Raising a lower bound with T1 and T2 operators, a few at a time: 6 electrons in 5 orbitals of the molecule CC=C=CO with its C4–O bond stretched to 1.75 Å

The molecule C₄H₆O (SMILES CC=C=CO, with its heavy atoms numbered from the left), with its C4–O bond stretched from 1.37 to 1.75 Å. Bond lengths in Å: C2–C3 1.30. We keep 6 electrons in 5 atom-centred combinations of RHF/6-31G orbitals, and freeze the other 32. They are 1 = p(C2), 2 = p(C3), 3 = p(O), 4 = sp(C4→O), 5 = sp(O→C4).

Let a_p and b_p remove an up and a down electron from orbital p, and E_pq = a_p†a_q + b_p†b_q. Then H = Σ h_pq E_pq + ½ Σ (pq|rs) (E_pq E_rs − δ_qr E_ps) is defined by these rounded integrals, with h_pq = h_qp and (pq|rs) = (qp|rs) = (rs|pq). Any others are set to zero. That can drop small repulsion integrals. With that and the rounding, this H is only a model of the active space. Energies are in millihartree.
h11 = −1276, h22 = −1571, h33 = −2675, h44 = −2038, h55 = −2885, h12 = −164, h14 = 28, h15 = −7, h24 = −114, h25 = −2, h45 = −218
(11|11) = 620, (11|22) = 341, (11|33) = 135, (11|44) = 188, (11|55) = 141, (22|22) = 633, (22|33) = 190, (22|44) = 323, (22|55) = 205, (33|33) = 762, (33|44) = 348, (33|55) = 723, (44|44) = 731, (44|55) = 416, (55|55) = 880
(12|12) = 6, (24|24) = 4, (34|34) = 3, (35|35) = 52, (45|45) = 11
(11|12) = −13, (11|14) = 2, (11|15) = 3, (11|24) = −5, (22|12) = −11, (22|14) = 2, (22|24) = −5, (22|25) = 5, (22|45) = −3, (33|14) = −2, (33|15) = 3, (33|24) = −5, (33|25) = 5, (33|45) = −15, (44|12) = −7, (44|14) = 4, (44|15) = −2, (44|24) = −15, (44|25) = 2, (44|45) = 7, (55|12) = −2, (55|15) = 4, (55|24) = −7, (55|25) = 7, (55|45) = −12

E₀ is the lowest energy of this finite-basis H for 6 electrons with total spin 0. ⟨H⟩ is linear in the moments γ_pq = ⟨E_pq⟩ and Γ(pq|rs) = ⟨E_pq E_rs⟩ − δ_qr γ_ps, the spin-free one- and two-electron reduced density matrices (RDMs). As H is real, we can take the state to be real, with γ_pq = γ_qp and Γ(pq|rs) = Γ(rs|pq) = Γ(qp|sr). Minimizing ⟨H⟩ over all values of the moments that meet a chosen set of necessary conditions is a semidefinite program, and gives a lower bound (the variational 2-RDM method, or bootstrap).

Our operators are the excitations E_pq, the triplet excitations M_pq = √6 b_p†a_q, the singlet pairs S_pq = b_q a_p + b_p a_q, the triplet pairs T_pq = √6 a_q a_p, the hole pairs S† and T†, and c_p = √2 a_p and c†. The square roots only clear fractions. Averaging a state over all directions of its spin leaves γ and Γ unchanged, so we always do so, for trial states too. Then γ and Γ determine the averages of our operators' products, through ⟨a_p†a_q⟩ = γ_pq/2, ⟨a_p†b_r†b_s a_q⟩ = [2Γ(pq|rs) + Γ(ps|rq)]/6 and ⟨a_p†a_r†a_s a_q⟩ = [Γ(pq|rs) − Γ(ps|rq)]/6, and the same with a and b exchanged.

The N-representability conditions that we impose are:
- Sum rules, two for the number of electrons and one for the total spin: Σ γ_pp = 6, Σ_r Γ(pq|rr) = 5γ_pq and Σ_r Γ(pr|rq) = −γ_pq.
- The square O†O has ⟨O†O⟩ ≥ 0 for every real combination O of the operators in a chosen basis, so that their moment matrix ⟨A†B⟩ is positive semidefinite. It has a block for each type of operator, and the constant 1 counts as type E. Complete blocks give the P (S, T), Q (S†, T†) and G (E, M) conditions.

For a cubic operator O, the three-body terms cancel in the anticommutator {O†, O} = O†O + OO†, which we take as its square. So ⟨{O†, O}⟩ ≥ 0 is one more condition on the same moments (Erdahl). Cubic operators in the basis get blocks of their own, with entries ⟨{A†, B}⟩. The blocks Ec and Ma hold the products E_pq c_r (spin 1/2) and M_pq a_r (spin 3/2), and if complete they give the T2 condition. Sc and Ta hold S_pq c_r (spin 1/2) and T_pq a_r (spin 3/2), and give T1. Not all are independent, as S_pq c_r + S_qr c_p + S_rp c_q = 0. As in the T2′ condition, block Ec can also take linear operators L′ and L″, through ⟨(O + L′)†(O + L′) + (O + L″)(O + L″)†⟩ ≥ 0.

This H is small enough to diagonalize, so we do that first. To make a trial state, we take the main kets of the exact lowest state, and optimize and round their amplitudes. This trial state, which we don't normalize, gives an upper bound. In its kets, pq creates the singlet pair a_p†b_q† + a_q†b_p†, and pp creates a_p†b_p†.
ψ = 500|12 33 55⟩ + 487|12 33 45⟩ + 381|22 33 55⟩ + 359|22 33 45⟩ + 343|11 33 45⟩ + 303|11 33 55⟩ + 251|12 33 44⟩ + 183|11 33 44⟩ + 166|22 33 44⟩ + 137|14 33 55⟩ − 137|15 33 44⟩ − 105|15 22 33⟩ + 99|24 33 55⟩ − 85|25 33 44⟩ + 77|11 25 33⟩ − 51|15 24 33⟩ − 47|14 22 33⟩ + 40|11 24 33⟩ − 15|12 44 55⟩ + 15|33 44 55⟩ − 11|11 44 55⟩ − 10|22 44 55⟩ + 5|11 22 33⟩ + 4|14 22 55⟩
Its energy is U ≈ −8657.918, and its correlation energy, counted from the determinant of its most occupied natural orbitals, is 57. The orbitals hold 0.97, 1.01, 2.00, 0.80 and 1.23 electrons, each rounded separately. By the gap we mean U minus the lower bound, and by a gain or loss a rise or fall of the lower bound. We also use E₀ to judge our progress and decide when to stop.

We start with every linear and quadratic operator in the basis. The bound is then −8658.962.

At each step we look for single operators or small groups that would rule out the current minimizer, and shortlist them, mainly by cheap estimates that use ψ. We try each candidate by solving again, and keep the one that raises the bound most per operator. Those that we show or work through are picked afterwards: the winner, and a sample that favours large gains and violations. Choices are made before rounding, and ties or very near ties are broken arbitrarily. Gains, losses and computed bounds follow from the rounded gaps, so a very small gain or loss shows as zero. Moments, matrix entries, weights and other diagnostics are each rounded from unrounded values, so they can disagree in the last digits, or show as zero when small. Numbers are computed in floating point unless they are called proved. Proved bounds are rounded outwards, and the windows between them come from the printed numbers, as do percentages. By the minimizer we mean the optimal moments, taken near their analytic centre if they aren't unique.

The dual solution is a certificate: it writes ⟨H⟩ as the bound plus nonnegative terms, such as weighted squares. A term's slack is its value in ψ, so the slacks add up to the gap and show where the bound, or ψ, falls short. In a tight certificate, an operator's square can therefore have a large weight only if the operator nearly annihilates ψ. A certificate's split into squares isn't unique, so squares that we quote in different places can come from different splits. If a square averages to −v at the minimizer, forcing it up to zero should raise the bound by about kv²/2, where k is its stiffness. A new operator often gains more than that, since it allows other squares too. One extra solve gives the stiffness of every square: 1/k = gᵀ(∇²Φ)⁻¹g, where g is the gradient of that average with respect to the independent moments, and Φ = −μ Σ log det is the interior-point solver's barrier, summed over the blocks and scalar inequalities, at the central path's point with μ = gap/200.

Step 1. The gap is 1.044. We try 22 candidates, and show 7.
Slack in each block or other part of the certificate, leaving out any that rounds to zero: E 0.41, M 0.26, S 0.12, S† 0.15, T† 0.10.
add | lowest eigenvector of the enlarged matrix | eigenvalue −v | eigenvector's square in ψ | k | kv²/2 | gain
M11a5, M14a5, M21a5, M44a5 | M14a5 − 0.2 M44a5 − 0.2 M11a5 + 0.04 M21a5 | −0.0027 | 0.0037 | 17000 | 0.062 | 0.080
M11a5, M21a4, M21a5, M41a2, M51a4 | 0.9 M41a2 + 0.3 M21a4 + 0.2 M11a5 + 0.2 M51a4 + … | −0.011 | 0.0076 | 3800 | 0.23 | 0.276
M22a4, M42a5, M51a2, M51a5, M54a5 | 0.7 M54a5 − 0.6 M51a2 + 0.3 M42a5 + 0.2 M51a5 + … | −0.010 | 0.0033 | 5400 | 0.27 | 0.288
S11c2, S14c5, S22c4, S24c5, S55c2 | 0.7 S11c2 − 0.5 S14c5 − 0.3 S55c2 − 0.2 S24c5 + … | −0.015 | 0.015 | 1400 | 0.16 | 0.153
S11c2, S24c1 | S11c2 + 0.3 S24c1 | −0.0012 | 0.0090 | 5200 | 0.004 | 0.004
S14c2, S22c4, S22c5, S44c5, S55c2 | 0.9 S44c5 − 0.4 S14c2 − 0.2 S22c5 + 0.2 S55c2 + … | −0.013 | 0.0080 | 2800 | 0.24 | 0.251
S15c2, S25c1, S25c4, S44c1, S55c4 | 0.7 S25c1 − 0.5 S55c4 − 0.4 S15c2 − 0.3 S25c4 + … | −0.012 | 0.0043 | 3500 | 0.25 | 0.238
We keep M22a4, M42a5, M51a2, M51a5 and M54a5.

Step 2. The gap is 0.756. We try 25 candidates, and show 10.
(a) The minimizer has Γ(11|11) = 0.2832 (0.2861 in ψ) and Γ(12|24) = 0.195 (0.186 in ψ; coefficient 0 in ⟨H⟩). For A = S11c2 and B = S12c4,
⟨{A†, A}⟩ = 8 − 8γ11 − 4γ22 + 4Γ(11|11) + 4Γ(11|22) = 0.08119
⟨{A†, B}⟩ = 2γ14 − 2Γ(11|14) + 2Γ(12|24) = 0.4584, ⟨{B†, B}⟩ = 4 − 2γ11 − 2γ22 − 2γ44 + 2Γ(11|22) + Γ(11|44) + 2Γ(12|21) + Γ(22|44) = 2.576
So O = A − 0.18B has ⟨{O†, O}⟩ = −0.00037, against 0.0015 in ψ.
Adding S11c2 and S12c4 would give the enlarged matrix the lowest eigenvalue −0.00039, whose eigenvector's square has stiffness 22000, which suggests a gain of 0.002. They gain 0.002, though neither helps alone.
(b) The minimizer has Γ(24|42) = −0.286 (−0.305 in ψ; coefficient 4 in ⟨H⟩, counting every term with this moment) and Γ(22|55) = 1.249 (1.243 in ψ). For A = M24a5, B = M12a5, C = M22a4 and D = M42a5,
⟨{A†, A}⟩ = 3γ22 − 2Γ(22|44) − 2Γ(22|55) − Γ(24|42) − Γ(25|52) + Γ(44|55) − Γ(45|54) = 0.1130
⟨{A†, B}⟩ = −3Γ(12|42) = −0.3363, ⟨{B†, B}⟩ = 3γ11 − 2Γ(11|22) − 2Γ(11|55) − Γ(12|21) − Γ(15|51) + Γ(22|55) − Γ(25|52) = 1.011
⟨{A†, C}⟩ = 3Γ(22|25) + Γ(24|45) − Γ(25|44) = 0.396, ⟨{B†, C}⟩ = −2Γ(12|45) − Γ(15|42) = −1.242, ⟨{C†, C}⟩ = 3γ22 − 3Γ(22|22) − Γ(22|44) − 2Γ(24|42) = 1.80
⟨{A†, D}⟩ = −3Γ(24|24) = −0.058, ⟨{B†, D}⟩ = 3γ14 − Γ(12|24) − 2Γ(14|22) − 2Γ(14|55) − Γ(15|54) = 0.040, ⟨{C†, D}⟩ = −3Γ(24|54) = −0.33, ⟨{D†, D}⟩ = 3γ44 − 2Γ(22|44) + Γ(22|55) − Γ(24|42) − Γ(25|52) − 2Γ(44|55) − Γ(45|54) = 1.20
So O = A + 0.5B + 0.12C + 0.07D has ⟨{O†, O}⟩ = −0.0036, against 0.0033 in ψ.
Adding M12a5 and M24a5 would give eigenvalue −0.0095 and stiffness 4300, so we expect 0.19. They gain 0.270, and separately they gain 0.037 and 0.021.
Gains from other candidates: M12a5 → 0.037; M12a5, M21a2 and M21a5 → 0.135; M21a5 → 0.028; M21a5 and M24a5 → 0.128; M24a5 → 0.021; M41a2 → 0.083; M41a5 → 0.055; M44a5 → 0.007.
We keep M12a5 and M24a5. The new certificate has M12a5 in the square of M54a5 − 0.64 M51a2 + 0.63 M24a5 + 0.36 M42a5 + 0.27 M12a5 + …, with weight 46, and its cross terms with M12a5 supply 27 of the coefficient 56 of γ14 in ⟨H⟩.

Step 3. The gap is 0.486. We try 23 candidates, and show 10.
Slack by part: E 0.159, M 0.052, S 0.038, S† 0.081, T† 0.099, Ma 0.057.
Terms with most slack, taking at most one from each block: the square of T45† + 0.6 T12† − 0.23 T15† − 0.13 T24† + … with weight 54 has 0.10; the square of E11 − 0.27 E55 + 0.27 E21 − 1.07 + … with weight 295 has 0.08; the square of M54a5 − 0.64 M51a2 + 0.63 M24a5 + 0.36 M42a5 + … with weight 46 has 0.06.
(a) The minimizer has Γ(25|52) = −0.677 (−0.663 in ψ; coefficient 0 in ⟨H⟩) and Γ(24|42) = −0.290 (−0.305 in ψ; coefficient 4 in ⟨H⟩). For A = M54a5, B = M42a5, C = M22a4 and D = M41a5,
⟨{A†, A}⟩ = 3γ55 − Γ(44|55) − 2Γ(45|54) − 3Γ(55|55) = 0.11400
⟨{A†, B}⟩ = −3Γ(24|54) = −0.32469, ⟨{B†, B}⟩ = 3γ44 − 2Γ(22|44) + Γ(22|55) − Γ(24|42) − Γ(25|52) − 2Γ(44|55) − Γ(45|54) = 1.2002
⟨{A†, C}⟩ = Γ(22|55) + 2Γ(25|52) = −0.1047, ⟨{B†, C}⟩ = −3Γ(24|54) = −0.3247, ⟨{C†, C}⟩ = 3γ22 − 3Γ(22|22) − Γ(22|44) − 2Γ(24|42) = 1.805
⟨{A†, D}⟩ = −3Γ(14|54) = −0.1091, ⟨{B†, D}⟩ = −2Γ(12|44) + Γ(12|55) − Γ(14|42) − Γ(15|52) = 0.5688, ⟨{C†, D}⟩ = 0, ⟨{D†, D}⟩ = 3γ44 − 2Γ(11|44) + Γ(11|55) − Γ(14|41) − Γ(15|51) − 2Γ(44|55) − Γ(45|54) = 1.005
So O = A + 0.34B + 0.12C − 0.09D has ⟨{O†, O}⟩ = −0.00071, against 0.00073 in ψ.
Adding M41a5 would give eigenvalue −0.0017 and stiffness 16000, so we expect 0.023. It gains 0.026.
(b) The minimizer has Γ(15|51) = −0.470 (−0.485 in ψ; coefficient 0 in ⟨H⟩) and Γ(22|55) = 1.248 (1.243 in ψ). For A = M51a2, B = M41a2 and C = M51a5,
⟨{A†, A}⟩ = 3γ55 + Γ(11|22) − 2Γ(11|55) − Γ(12|21) − Γ(15|51) − 2Γ(22|55) − Γ(25|52) = 0.0739
⟨{A†, B}⟩ = 3γ45 − 2Γ(11|45) − Γ(14|51) − 2Γ(22|45) − Γ(24|52) = 0.0453, ⟨{B†, B}⟩ = 3γ44 + Γ(11|22) − 2Γ(11|44) − Γ(12|21) − Γ(14|41) − 2Γ(22|44) − Γ(24|42) = 0.0977
⟨{A†, C}⟩ = Γ(11|25) − Γ(12|51) − 3Γ(25|55) = 0.3175, ⟨{B†, C}⟩ = −Γ(24|55) − 2Γ(25|54) = 0.044, ⟨{C†, C}⟩ = 3γ55 − Γ(11|55) − 2Γ(15|51) − 3Γ(55|55) = 1.653
So O = A − 0.4B − 0.18C has ⟨{O†, O}⟩ = −0.0011, against 0.00053 in ψ.
Adding M41a2 would give eigenvalue −0.0023 and stiffness 17000, so we expect 0.045. It gains 0.047.
Gains from other candidates: M11a2, M42a4 and M52a4 → 0.129; M12a4, M42a4 and M52a4 → 0.115; M14a5 → 0.001; M21a2 → 0.002; M21a5 → 0.004; M41a4 → 0.002; M44a5 → 0.021; M51a4 → 0.032.
We keep M41a2, which takes two electrons from p(C2) and p(C3) and puts one into sp(C4→O).

Step 4. The gap is 0.439. We try 22 candidates, and show 7.
The minimizer has Γ(24|42) = −0.296 (−0.305 in ψ; coefficient 4 in ⟨H⟩) and Γ(11|44) = 0.7796 (0.7765 in ψ). For A = M41a2, B = M41a5, C = M54a5 and D = M51a5,
⟨{A†, A}⟩ = 3γ44 + Γ(11|22) − 2Γ(11|44) − Γ(12|21) − Γ(14|41) − 2Γ(22|44) − Γ(24|42) = 0.09766
⟨{A†, B}⟩ = Γ(11|25) − Γ(12|51) − Γ(24|45) − 2Γ(25|44) = 0.28699, ⟨{B†, B}⟩ = 3γ44 − 2Γ(11|44) + Γ(11|55) − Γ(14|41) − Γ(15|51) − 2Γ(44|55) − Γ(45|54) = 1.0038
⟨{A†, C}⟩ = 0, ⟨{B†, C}⟩ = −3Γ(14|54) = −0.1096, ⟨{C†, C}⟩ = 3γ55 − Γ(44|55) − 2Γ(45|54) − 3Γ(55|55) = 0.1112
⟨{A†, D}⟩ = −Γ(24|55) − 2Γ(25|54) = 0.04442, ⟨{B†, D}⟩ = 3γ45 − 2Γ(11|45) − Γ(14|51) − 3Γ(45|55) = −0.3736, ⟨{C†, D}⟩ = −Γ(14|55) − 2Γ(15|54) = 0.3958, ⟨{D†, D}⟩ = 3γ55 − Γ(11|55) − 2Γ(15|51) − 3Γ(55|55) = 1.6643
So O = A − 0.32B + 0.2C − 0.15D has ⟨{O†, O}⟩ = −0.00024, against 0.0013 in ψ.
Adding M41a5 would give eigenvalue −0.0011 and stiffness 23000, so we expect 0.014. It gains 0.015.
Other candidates:
add | eigenvector | −v | in ψ | k | kv²/2 | gain
M11a2, M52a4 | 0.9 M54a5 − 0.2 M11a2 − 0.2 M52a4 + 0.2 M41a2 + … | −0.0019 | 0.0013 | 20000 | 0.036 | 0.053
M12a4 | 0.8 M51a2 − 0.4 M54a5 − 0.2 M41a2 + 0.03 M12a4 + … | −0.00017 | 0.00045 | 210000 | 0.003 | 0.007
M12a4, M42a4, M52a4 | 0.6 M52a4 − 0.5 M54a5 + 0.5 M42a5 − 0.3 M42a4 + … | −0.0065 | 0.0013 | 6600 | 0.14 | 0.208
M21a4, M42a4, M52a4 | 0.5 M52a4 − 0.5 M54a5 + 0.5 M42a5 − 0.3 M42a4 + … | −0.0057 | 0.00073 | 8000 | 0.13 | 0.180
M22a5 | 0.7 M51a2 − 0.6 M54a5 − 0.2 M41a2 − 0.03 M22a5 + … | −0.00046 | 0.00055 | 87000 | 0.009 | 0.019
M52a4 | 0.9 M54a5 + 0.3 M24a5 + 0.2 M42a5 − 0.1 M52a4 + … | −0.00064 | 0.00041 | 110000 | 0.023 | 0.031
We keep M12a4, M42a4 and M52a4. The new certificate has M42a4 in the square of M52a4 + 0.85 M42a5 − 0.61 M54a5 − 0.48 M42a4 + …, with weight 22.

Step 5. The gap is 0.231. We try 22 candidates, and show 7.
Slack by part: E 0.100, M 0.026, S 0.021, S† 0.032, T† 0.003, Ma 0.049.
The minimizer has Γ(12|24) = 0.1893 (0.1860 in ψ; coefficient 0 in ⟨H⟩) and Γ(14|22) = −0.0353 (−0.0370 in ψ; coefficient 4 in ⟨H⟩). For A = S11c2, B = S24c1 and C = S44c2,
⟨{A†, A}⟩ = 8 − 8γ11 − 4γ22 + 4Γ(11|11) + 4Γ(11|22) = 0.0770
⟨{A†, B}⟩ = 2γ14 − 2Γ(11|14) − 2Γ(12|24) − 2Γ(14|22) = −0.2415, ⟨{B†, B}⟩ = 4 − 2γ11 − 2γ22 − 2γ44 + Γ(11|22) + Γ(11|44) + 2Γ(22|44) + 2Γ(24|42) = 0.817
⟨{A†, C}⟩ = 4Γ(14|14) = −0.031, ⟨{B†, C}⟩ = 2γ14 + 2Γ(12|24) − 2Γ(14|44) = 0.410, ⟨{C†, C}⟩ = 8 − 4γ22 − 8γ44 + 4Γ(22|44) + 4Γ(44|44) = 1.35
So O = A + 0.33B − 0.08C has ⟨{O†, O}⟩ = −0.0015, against 0.0024 in ψ.
Adding S11c2, S24c1 and S44c2 would give eigenvalue −0.0014 and stiffness 8600, so we expect 0.008. They gain 0.008, though none of them helps alone.
Other candidates:
add | eigenvector | −v | in ψ | k | kv²/2 | gain
M11a2, M51a4 | 0.6 M11a2 + 0.6 M41a2 − 0.3 M12a4 + 0.3 M51a4 + … | −0.0049 | 0.00012 | 3600 | 0.043 | 0.064
M14a5 | 0.8 M54a5 − 0.4 M14a5 − 0.3 M24a5 + 0.3 M42a5 + … | −0.00047 | 0.00039 | 16000 | 0.002 | 0.003
M21a5 | 0.6 M12a5 + 0.5 M21a5 + 0.4 M54a5 + 0.4 M24a5 + … | −0.0020 | 0.00018 | 13000 | 0.026 | 0.042
M22a5 | 0.5 M52a4 − 0.5 M54a5 + 0.4 M42a5 − 0.03 M22a5 + … | −0.00017 | 0.000086 | 240000 | 0.003 | 0.007
M41a5 | 0.5 M41a2 − 0.5 M42a5 − 0.5 M52a4 − 0.2 M41a5 + … | −0.0017 | 0.00018 | 11000 | 0.016 | 0.039
M51a4 | 0.6 M41a2 − 0.4 M52a4 − 0.4 M42a5 + 0.3 M51a4 + … | −0.0023 | 0.00014 | 9000 | 0.024 | 0.033
We keep M21a5, which takes two electrons from p(C2) and sp(O→C4) and puts one into p(C3).

Step 6. The gap is 0.189. We try 21 candidates.
Terms with most slack: the square of E11 + 0.61 E22 + 0.19 E42 − 1.48 + … with weight 185 has 0.033; the square of M54a5 + 0.59 M12a5 − 0.4 M52a4 − 0.38 M51a2 + … with weight 49 has 0.021.
As a check, we then solve for each operator not yet in block Ma, with these gains: M11a2 → 0.008; M11a3 → 0.000; M11a4 → 0.000; M11a5 → 0.005; M12a3 → 0.000; M13a4 → 0.000; M13a5 → 0.000; M14a5 → 0.007; M21a2 → 0.004; M21a3 → 0.000; M21a4 → 0.009; M22a3 → 0.000; M22a5 → 0.006; M23a4 → 0.000; M23a5 → 0.000; M31a2 → 0.000; M31a3 → 0.000; M31a4 → 0.000; M31a5 → 0.000; M32a3 → 0.000; M32a4 → 0.000; M32a5 → 0.000; M33a4 → 0.000; M33a5 → 0.000; M34a5 → 0.000; M41a3 → 0.000; M41a4 → 0.009; M41a5 → 0.027; M42a3 → 0.000; M43a4 → 0.000; M43a5 → 0.000; M44a5 → 0.007; M51a3 → 0.000; M51a4 → 0.023; M52a3 → 0.000; M52a5 → 0.011; M53a4 → 0.000; M53a5 → 0.000.
The best of these is also the best of our candidates. We keep M41a5, which takes two electrons from p(C2) and sp(O→C4) and puts one into sp(C4→O). The new certificate has M41a5 in the square of M54a5 − 0.66 M52a4 − 0.44 M42a5 − 0.23 M41a5 + …, with weight 21, and its cross terms with M41a5 supply −8.9 of the coefficient −14 of Γ(12|44) in ⟨H⟩.

Step 7. The gap is 0.162. We try 20 candidates, and show 7.
Slack by part: E 0.060, M 0.016, S 0.022, S† 0.030, T† 0.001, Ma 0.033.
add | eigenvector | −v | in ψ | k | kv²/2 | gain
M11a2 | 0.7 M11a2 + 0.4 M51a2 + 0.3 M41a2 − 0.2 M12a5 + … | −0.00080 | 0.00012 | 8100 | 0.003 | 0.004
M14a5 | 0.5 M14a5 − 0.4 M12a5 + 0.3 M52a4 + 0.3 M42a5 + … | −0.00088 | 0.00010 | 17000 | 0.007 | 0.008
M21a4 | 0.5 M54a5 − 0.5 M12a4 − 0.5 M21a4 + 0.4 M51a2 + … | −0.00081 | 0.00034 | 21000 | 0.007 | 0.014
M41a4 | 0.5 M51a5 + 0.5 M41a4 + 0.5 M12a5 + 0.4 M21a5 + … | −0.00062 | 0.000044 | 30000 | 0.006 | 0.009
M44a5 | 0.5 M12a5 − 0.5 M44a5 + 0.5 M21a5 − 0.4 M41a2 + … | −0.0010 | 0.00008 | 23000 | 0.012 | 0.020
M51a4 | 0.7 M51a2 + 0.5 M51a4 + 0.3 M41a5 + 0.3 M41a2 + … | −0.0013 | 0.00021 | 15000 | 0.013 | 0.016
M52a5 | 0.6 M52a5 + 0.5 M42a4 + 0.4 M51a2 − 0.3 M12a5 + … | −0.00070 | 0.00014 | 15000 | 0.004 | 0.006
We keep M44a5, which takes two electrons from sp(C4→O) and sp(O→C4) and puts one into sp(C4→O).

Step 8. The gap is 0.142. We try 15 candidates, and show 6.
add | eigenvector | −v | in ψ | k | kv²/2 | gain
M21a2 | 0.7 M21a2 + 0.4 M51a2 − 0.3 M12a5 − 0.3 M41a2 + … | −0.00046 | 0.000048 | 22000 | 0.002 | 0.004
M21a4 | 0.5 M41a2 + 0.5 M12a4 + 0.5 M21a4 + 0.3 M44a5 + … | −0.00085 | 0.00015 | 36000 | 0.013 | 0.022
M31a3 | 0.6 M51a2 − 0.5 M41a2 − 0.3 M31a3 + 0.3 M21a5 + … | −0.000068 | 0.000042 | 140000 | <0.001 | 0.001
M41a4 | 0.6 M51a5 + 0.5 M41a4 + 0.4 M12a5 + 0.3 M21a5 + … | −0.00032 | 0.000047 | 38000 | 0.002 | 0.004
M51a4 | 0.6 M51a2 + 0.5 M51a4 + 0.4 M41a5 + 0.2 M42a5 + … | −0.0012 | 0.00008 | 16000 | 0.012 | 0.014
M52a5 | 0.5 M52a5 + 0.4 M52a4 + 0.4 M51a2 + 0.4 M42a5 + … | −0.00040 | 0.000044 | 32000 | 0.003 | 0.003
We keep M21a4, which takes two electrons from p(C2) and sp(C4→O) and puts one into p(C3). To see why M12a4 and M21a4 go together, note that (M12a4)†|11 33 45⟩ = −(M21a4)†|22 33 45⟩. These kets have amplitudes 343 and 359 in ψ, so they cancel in the adjoint of M12a4 + 0.96 M21a4. Its square averages to 0.10 in ψ, against 0.87 for M12a4 alone. The new certificate has M21a4 in the square of M41a2 − 0.98 M12a5 + 0.89 M44a5 + 0.87 M12a4 + 0.78 M21a4 + …, with weight 11.

Step 9. The gap is 0.120. We try 18 candidates, and show 9.
Slack by part: E 0.035, M 0.012, S 0.017, S† 0.034, T† 0.003, Ma 0.019.
add | eigenvector | −v | in ψ | k | kv²/2 | gain
M11a2, M21a2, M51a4 | 0.5 M51a2 + 0.4 M51a4 + 0.4 M41a2 + 0.4 M11a2 + … | −0.0013 | 0.00006 | 15000 | 0.013 | 0.030
M14a5 | 0.7 M14a5 − 0.5 M54a5 − 0.4 M44a5 + 0.2 M24a5 + … | −0.00086 | 0.00018 | 16000 | 0.006 | 0.008
M21a2 | 0.7 M21a2 − 0.4 M44a5 − 0.4 M41a2 − 0.3 M12a4 + … | −0.00053 | 0.000066 | 17000 | 0.002 | 0.003
M31a3 | 0.5 M41a2 − 0.5 M51a2 + 0.4 M31a3 + 0.3 M12a4 + … | −0.000084 | 0.000044 | 110000 | <0.001 | 0.002
M33a4 | 0.4 M12a4 + 0.4 M52a4 + 0.4 M42a5 − 0.3 M33a4 + … | −0.000058 | 0.000068 | 200000 | <0.001 | 0.001
M33a5 | 0.6 M12a5 + 0.4 M21a5 − 0.4 M33a5 − 0.4 M44a5 + … | −0.00012 | 0.000072 | 130000 | 0.001 | 0.002
M41a4 | 0.5 M51a5 + 0.5 M41a4 + 0.4 M44a5 + 0.3 M12a4 + … | −0.00024 | 0.000045 | 57000 | 0.002 | 0.002
M51a4 | 0.6 M51a4 + 0.5 M51a2 + 0.4 M41a5 + 0.3 M41a2 + … | −0.00085 | 0.000085 | 29000 | 0.010 | 0.013
M52a5 | 0.5 M51a2 + 0.5 M52a5 + 0.4 M42a4 − 0.4 M12a5 + … | −0.00068 | 0.000062 | 17000 | 0.004 | 0.004
We keep M51a4, which takes two electrons from p(C2) and sp(C4→O) and puts one into sp(O→C4). The new certificate has M51a4 in the square of M51a4 + 0.77 M41a2 + 0.71 M41a5 + 0.45 M51a2 + …, with weight 13.

Step 10. The gap is 0.107. We try 15 candidates, and show 7.
Terms with most slack: the square of E11 + 0.58 E22 + 0.2 E42 − 1.35 + … with weight 102 has 0.020; the square of S44 − 0.84 S45 − 0.64 S24 + 0.38 S25 + … with weight 30 has 0.015; the square of S33† + 0.51 S45† + 0.46 S44† − 0.35 S11† + … with weight 52 has 0.012.
add | eigenvector | −v | in ψ | k | kv²/2 | gain
M11a5 | 0.6 M54a5 + 0.4 M44a5 − 0.3 M12a5 − 0.1 M11a5 + … | −0.00032 | 0.000064 | 110000 | 0.006 | 0.007
M14a5 | 0.6 M14a5 + 0.4 M24a5 + 0.4 M12a5 − 0.3 M44a5 + … | −0.00054 | 0.00013 | 25000 | 0.004 | 0.005
M21a2 | 0.7 M21a2 − 0.3 M41a2 − 0.3 M44a5 − 0.3 M12a4 + … | −0.00058 | 0.000067 | 29000 | 0.005 | 0.010
M21a2, M22a5, M41a4 | 0.6 M21a2 − 0.3 M41a2 − 0.3 M21a4 − 0.3 M12a4 + … | −0.0010 | 0.00005 | 16000 | 0.008 | 0.014
M33a4 | 0.4 M52a4 + 0.4 M42a5 + 0.4 M44a5 − 0.2 M33a4 + … | −0.000030 | 0.000026 | 600000 | <0.001 | 0.000
M33a5 | 0.5 M44a5 − 0.4 M51a4 + 0.4 M33a5 − 0.4 M41a5 + … | −0.00016 | 0.000029 | 210000 | 0.003 | 0.005
M52a5 | 0.5 M52a5 + 0.5 M52a4 + 0.4 M42a5 + 0.4 M42a4 + … | −0.00056 | 0.000024 | 45000 | 0.007 | 0.008
We keep M21a2, which takes two electrons from p(C2) and p(C3) and puts one into p(C3). Note that (M21a2)†|24 33 55⟩ = −(M12a5)†|11 33 45⟩. These kets have amplitudes 99 and 343 in ψ, so they cancel in the adjoint of M21a2 + 0.29 M12a5. Its square averages to 0.028 in ψ, against 0.068 for M21a2 alone. The new certificate has M21a2 in the square of M54a5 − 0.86 M21a2 + 0.77 M44a5 − 0.43 M12a5 + …, with weight 14.

Step 11. The gap is 0.097. We try 14 candidates, and show 7.
add | eigenvector | −v | in ψ | k | kv²/2 | gain
M11a2 | 0.6 M11a2 + 0.6 M41a2 − 0.3 M12a4 + 0.2 M51a4 + … | −0.00051 | 0.000020 | 22000 | 0.003 | 0.007
M11a5, M14a5, M22a5 | 0.7 M14a5 + 0.3 M22a5 + 0.3 M11a5 + 0.3 M24a5 + … | −0.00055 | 0.00017 | 28000 | 0.004 | 0.014
M14a5 | 0.6 M14a5 + 0.4 M24a5 − 0.4 M44a5 + 0.3 M12a5 + … | −0.00035 | 0.00013 | 32000 | 0.002 | 0.003
M22a5 | 0.5 M21a2 + 0.5 M54a5 + 0.4 M51a4 + 0.1 M22a5 + … | −0.00026 | 0.000046 | 54000 | 0.002 | 0.003
M31a3 | 0.5 M51a4 + 0.4 M41a5 + 0.4 M41a2 − 0.4 M31a3 + … | −0.000016 | 0.000021 | 350000 | <0.001 | 0.001
M32a3 | 0.6 M41a2 + 0.5 M32a3 − 0.3 M12a4 − 0.3 M51a2 + … | −0.00050 | 0.000034 | 34000 | 0.004 | 0.007
M52a5 | 0.6 M52a5 + 0.5 M52a4 + 0.5 M42a5 + 0.4 M42a4 + … | −0.00039 | 0.000011 | 41000 | 0.003 | 0.004
We keep M11a2, which takes two electrons from p(C2) and p(C3) and puts one into p(C2).

Step 12. The gap is 0.090. We try 13 candidates, and show 6.
add | eigenvector | −v | in ψ | k | kv²/2 | gain
M11a5 | 0.5 M51a4 + 0.4 M41a5 + 0.4 M54a5 − 0.1 M11a5 + … | −0.00018 | 0.000048 | 81000 | 0.001 | 0.002
M32a3 | 0.6 M32a3 − 0.4 M11a2 − 0.4 M52a4 − 0.3 M42a5 + … | −0.00014 | 0.000017 | 260000 | 0.003 | 0.004
M14a5 | 0.7 M14a5 − 0.4 M44a5 + 0.4 M24a5 + 0.3 M12a5 + … | −0.00028 | 0.00014 | 62000 | 0.002 | 0.004
M22a5 | 0.5 M51a4 + 0.4 M41a5 + 0.4 M44a5 + 0.1 M22a5 + … | −0.00023 | 0.000046 | 83000 | 0.002 | 0.004
M41a4 | 0.7 M51a5 + 0.5 M41a4 − 0.4 M21a2 − 0.1 M52a4 + … | −0.00010 | 0.000015 | 78000 | <0.001 | 0.001
M52a5 | 0.5 M52a5 + 0.5 M52a4 + 0.4 M42a5 + 0.3 M42a4 + … | −0.00016 | 0.000016 | 190000 | 0.002 | 0.004
We keep M32a3, which takes two electrons from p(C3) and p(O) and puts one into p(O). The new certificate has M32a3 in the square of M32a3 + 0.82 M41a2 − 0.81 M11a2 + 0.7 M54a5 + …, with weight 24.

Step 13. The gap is 0.086. We try 9 candidates.
Slack by part: E 0.023, M 0.010, S 0.021, S† 0.019, T† 0.002, Ma 0.011.
As a check, we then solve for each operator not yet in block Ma, with these gains: M11a3 → 0.000; M11a4 → 0.001; M11a5 → 0.002; M12a3 → 0.000; M13a4 → 0.000; M13a5 → 0.000; M14a5 → 0.004; M21a3 → 0.000; M22a3 → 0.000; M22a5 → 0.003; M23a4 → 0.000; M23a5 → 0.000; M31a2 → 0.000; M31a3 → 0.002; M31a4 → 0.000; M31a5 → 0.000; M32a4 → 0.000; M32a5 → 0.000; M33a4 → 0.001; M33a5 → 0.001; M34a5 → 0.000; M41a3 → 0.000; M41a4 → 0.002; M42a3 → 0.000; M43a4 → 0.000; M43a5 → 0.000; M51a3 → 0.000; M52a3 → 0.000; M52a5 → 0.000; M53a4 → 0.000; M53a5 → 0.000.
The best of these is also the best of our candidates. We keep M14a5, which takes two electrons from sp(C4→O) and sp(O→C4) and puts one into p(C2). Note that M14a5|24 33 55⟩ = M12a4|22 33 45⟩. These kets have amplitudes 99 and 359 in ψ, so they cancel in M14a5 − 0.28 M12a4. Its square averages to 0.012 in ψ, against 0.057 for M14a5 alone. The new certificate has M14a5 in the square of M51a2 + 0.48 M44a5 − 0.43 M14a5 − 0.21 M24a5 + …, with weight 35, and its cross terms with M14a5 supply −13 of the coefficient −14 of Γ(12|44) in ⟨H⟩.

With 20 operators added, the bound is −8658.000 and the gap is 0.082. We stop here, because little is left to gain in this way.

To judge what completing one block would gain, we can add up kv²/2 over the negative eigenvectors that it would have at the last minimizer:
block | lowest eigenvalue | Σ kv²/2 | gain
Ec | −0.0012 | 0.11 | 0.064
Ma | −0.00034 | 0.004 | 0.006
Sc | −0.00069 | 0.022 | 0.030
Ta | 0 | 0 | 0.000
Completing every cubic block would leave a gap of 0.018.

A cheaper search takes the candidate with the highest score per operator at each step, without trying the others. Let −v be the lowest eigenvalue that the candidate's block would have at the minimizer, and s the average in ψ of that eigenvector's square. To offset the factors √6, we divide the violations in blocks Ma and Ta by 1.5 before comparing them. From the same start, each score picks up to 13 operators, and stops sooner if it finds no candidate that fits. These are its picks, and the gap after each:
By the violation v: S14c2, S22c5, S44c5 and S55c2 → 0.983; S22c4 → 0.793; S11c5 and S24c5 → 0.682; S14c5 → 0.621; S24c1 → 0.547; S44c2 → 0.485; S22c1 → 0.472; S11c2 → 0.334; S33c4 → 0.271.
By the relative violation v/(v + s): M33a4 → 1.044; S11c2 and S12c4 → 1.009; M32a3 → 1.009; S12c5 → 0.903; S11c5 → 0.875; M31a3 → 0.875; S22c1 → 0.853; S22c4 → 0.849; S15c2 → 0.822; S25c4 → 0.795; M33a5 → 0.795; S24c5 → 0.676.
By their product v²/(v + s): S14c2, S22c5, S44c5 and S55c2 → 0.983; S22c4 → 0.793; S11c5 and S24c5 → 0.682; S11c4, S22c1, S25c1 and S44c1 → 0.470; S25c4 → 0.330; S15c2 → 0.250.
By the estimate kv²/2, capped at gap × v/(v + s): M22a4, M42a5, M51a2 and M54a5 → 0.862; M51a5 → 0.756; M12a5 and M24a5 → 0.486; M41a2 → 0.439; M12a4, M42a4 and M52a4 → 0.231; M21a5 → 0.189; M51a4 → 0.166.
The search above, which also tried larger groups, left 0.162 after 13 operators.

The sum-of-squares certificate for the conditions that we chose, rounded to rational numbers and verified in exact arithmetic, proves E₀ ≥ −8658.000. These are some of its main squares:
weight | operator | slack
91 | M51a2 − 0.21 M41a2 − 0.17 M51a5 + 0.17 M44a5 + … | 0.002
66 | M54a5 + 0.44 M12a5 − 0.39 M52a4 + 0.29 M41a2 + … | 0.003
28 | M42a5 + 0.93 M52a4 + 0.45 M21a2 − 0.44 M32a3 + … | 0.002
21 | M41a2 + 0.92 M51a4 + 0.67 M41a5 + 0.41 M32a3 + … | 0.001
11 | M32a3 − 0.9 M11a2 + 0.5 M14a5 − 0.43 M44a5 + … | 0.001
5.3 | M12a4 − 0.95 M12a5 − 0.82 M21a2 + 0.8 M44a5 + … | 0.001
Note that M52a4|12 33 44⟩ = −M42a5|12 33 55⟩. These kets have amplitudes 251 and 500 in ψ, so they cancel in M52a4 + 0.5 M42a5. Its square averages to 0.49 in ψ, against 1.0 for M52a4 alone.

With the trial state, we have proved −8658.000 ≤ E₀ ≤ −8657.917, a window of 0.083, or 0.15% of ψ's correlation energy. Our earlier diagonalization gave E₀ ≈ −8657.935, so the lower bound is off by 0.065 and the upper by 0.018.